The Hartree–Fock weight in SCl, from energy moments

SCl has a bond of 2.00 Å, with z pointing from S to Cl. Ĥ is the Coulomb Hamiltonian of 9 electrons (24 more are frozen) in 8 orbitals: 9σ² 3π⁴ 4π³ of Hartree–Fock (ROHF) in cc-pVTZ, and the 3 virtual combinations with the largest summed exchange integrals with them. Its rounded integrals define a finite-basis problem, not the continuum one. Energies are in mEh, with totals counted from E(ROHF) = −857.032 Eh. The spin-averaged Fock levels are 9σ −551 (54% on Cl), 3π −533/−516, 4π −379/−223, 10σ 321 (59% on S) and 1δ 911/912. Percentages are uncertified weights of orbitals on atoms and, below, of vectors in excitations i → a of the ROHF determinant (only the largest are listed).

ψ is the lowest of 588 ²B₂ states (in C₂v), with energy E₀. Bound w = |⟨Φ|ψ⟩|², for the ROHF determinant Φ, from its Lanczos coefficients a_k (diagonal) and b_k, which encode its energy moments, and a sharp floor under the second level. Bounds are rounded outwards. Widths are taken from the printed bounds; other table entries, intermediate steps and diagnostics use unrounded values.

As exceptions, (V/D)², the share of the variance and the share of the slack come from the printed numbers.

The second ²B₂ level (90% 3π → 4π), rounded down, is β = 176. A verified Cholesky factorization of Ĥ − β plus a rank-one term proves that only ψ lies below it (this step needs the whole matrix, and is not timed below). So w is Φ's whole weight below 176. These are the heaviest excitations in ψ, each with the norm V and mean energy D of its part of ĤΦ, and the first-order weight (V/D)² (all uncertified):
excitation | coupling V | energy D | (V/D)² | weight in ψ
3π² → 1δ² | 206 | 2357 | 0.0076 | 0.0074
9σ² → 10σ² | 103 | 1151 | 0.0080 | 0.0068
9σ 3π → 4π 10σ | 63 | 915 | 0.0047 | 0.0049
3π 4π → 1δ² | 122 | 2366 | 0.0027 | 0.0030
3π² → 10σ 1δ | 60 | 1504 | 0.0016 | 0.0014

Their V² make up 93% of the variance, b₁² = 284.67². With a₁ = 0, Cantelli's inequality gives w ≥ 176²/(176² + 284.67²) ≈ 0.276. Next, a₂ = 2013.60, so the Ritz values are 1006.8 ∓ √(1006.8² + 284.67²) = −39.47 and 2053.07. As E₀ is below the first, averaging (Ĥ − 2053.07)² in Φ gives w ≤ (284.67² + 2053.07²)/2092.54² ≈ 0.982 (Gauss). For the other side, the pivots of the Lanczos matrix minus β start from d₁ = −176, with d₂ = 2013.60 − 176 + 284.67²/176 = 2298.0. Closing the chain with a* = β + b₂²/d₂ = 176 + 570.09²/2298.0 = 317.4 makes β an eigenvalue, with the levels −65.8, 176 and 2220.8 (Gauss–Radau) and the lowest eigenvector (1, −0.2312, 0.3439). No spectrum with these moments has less weight below β (Chebyshev–Markov–Stieltjes), so w ≥ 1/(1 + 0.2312² + 0.3439²) ≈ 0.853.

Repeating this for 10 steps (3 ms to find a_k and b_k), the lowest levels also enclose E₀ (Lehmann, Ritz). The last column uses the uncertified w = 0.97237:
k | a_k | b_k | d_k | a* | E₀ ≥ | E₀ ≤ | w ≥ | w ≤ | width/(1 − w)
1 | 0 | 285 | −176 | −284 | −460.5 | 0 | 0.276 | 1 | 26
2 | 2014 | 570 | 2298 | 317 | −65.9 | −39.4 | 0.853 | 0.982 | 4.7
3 | 2105 | 1135 | 1787 | 897 | −49.1 | −42.5 | 0.936 | 0.977 | 1.5
4 | 3213 | 900 | 2316 | 526 | −44.21 | −43.30 | 0.9681 | 0.9748 | 0.24
5 | 2583 | 1914 | 2058 | 1956 | −43.79 | −43.40 | 0.9713 | 0.9745 | 0.12
6 | 3059 | 1434 | 1103 | 2040 | −43.71 | −43.50 | 0.9720 | 0.9739 | 0.069
7 | 3220 | 1621 | 1179 | 2404 | −43.678 | −43.582 | 0.9722 | 0.9734 | 0.043
8 | 3830 | 2077 | 1426 | 3201 | −43.670 | −43.623 | 0.97231 | 0.97292 | 0.022
9 | 4480 | 1717 | 1279 | 2480 | −43.667 | −43.648 | 0.97234 | 0.97261 | 0.0098
10 | 3978 | 2316 | 1498 | 3757 | −43.6653 | −43.6571 | 0.97235 | 0.97249 | 0.0051

At k = 3, 89% of the slack is in the lower bound, whose spectrum puts 0.043 at 176. The true second level has 0.0026, and the heaviest excited levels have 0.0026 at 177 (90% 3π → 4π), 0.0063 at 1162 (53% 9σ² → 10σ²) and 0.0026 at 2180 (52% 3π 4π → 1δ²), uncertified. Lowering β to 66 or 0 would leave w ≥ 0.848 or 0.505. Knowing E₀ = −43.66 would give Eckart's w ≥ 176/219.66 ≈ 0.801, and Gordon's w ≤ 1/(1 + (43.66/284.67)²) ≈ 0.978, and then [0.958, 0.975] at k = 2, [0.9694, 0.9737] at k = 3 and [0.97209, 0.97306] at k = 4.

Varying S–Cl, with new orbitals each time:
S–Cl | b₁ | a₂ | b₂ | β | w ≥ (Cantelli) | w at k = 2 | w later | heaviest excitation
2.00 Å | 285 | 2014 | 570 | 176 | 0.276 | [0.853, 0.982] | [0.9713, 0.9745] at k = 5 | 0.74% 3π² → 1δ²
2.30 Å | 288 | 1954 | 660 | 124 | 0.156 | [0.724, 0.980] | [0.9601, 0.9650] at k = 6 | 1.5% 9σ² → 10σ²
2.70 Å | 289 | 1880 | 763 | 72 | 0.058 | [0.485, 0.978] | [0.9378, 0.9424] at k = 8 | 3.5% 9σ² → 10σ²
3.20 Å | 291 | 1808 | 847 | 25 | 0.007 | [0.205, 0.976] | [0.8974, 0.9016] at k = 11 | 6.7% 9σ² → 10σ²

So w falls at each step from 2.00 Å to 3.20 Å.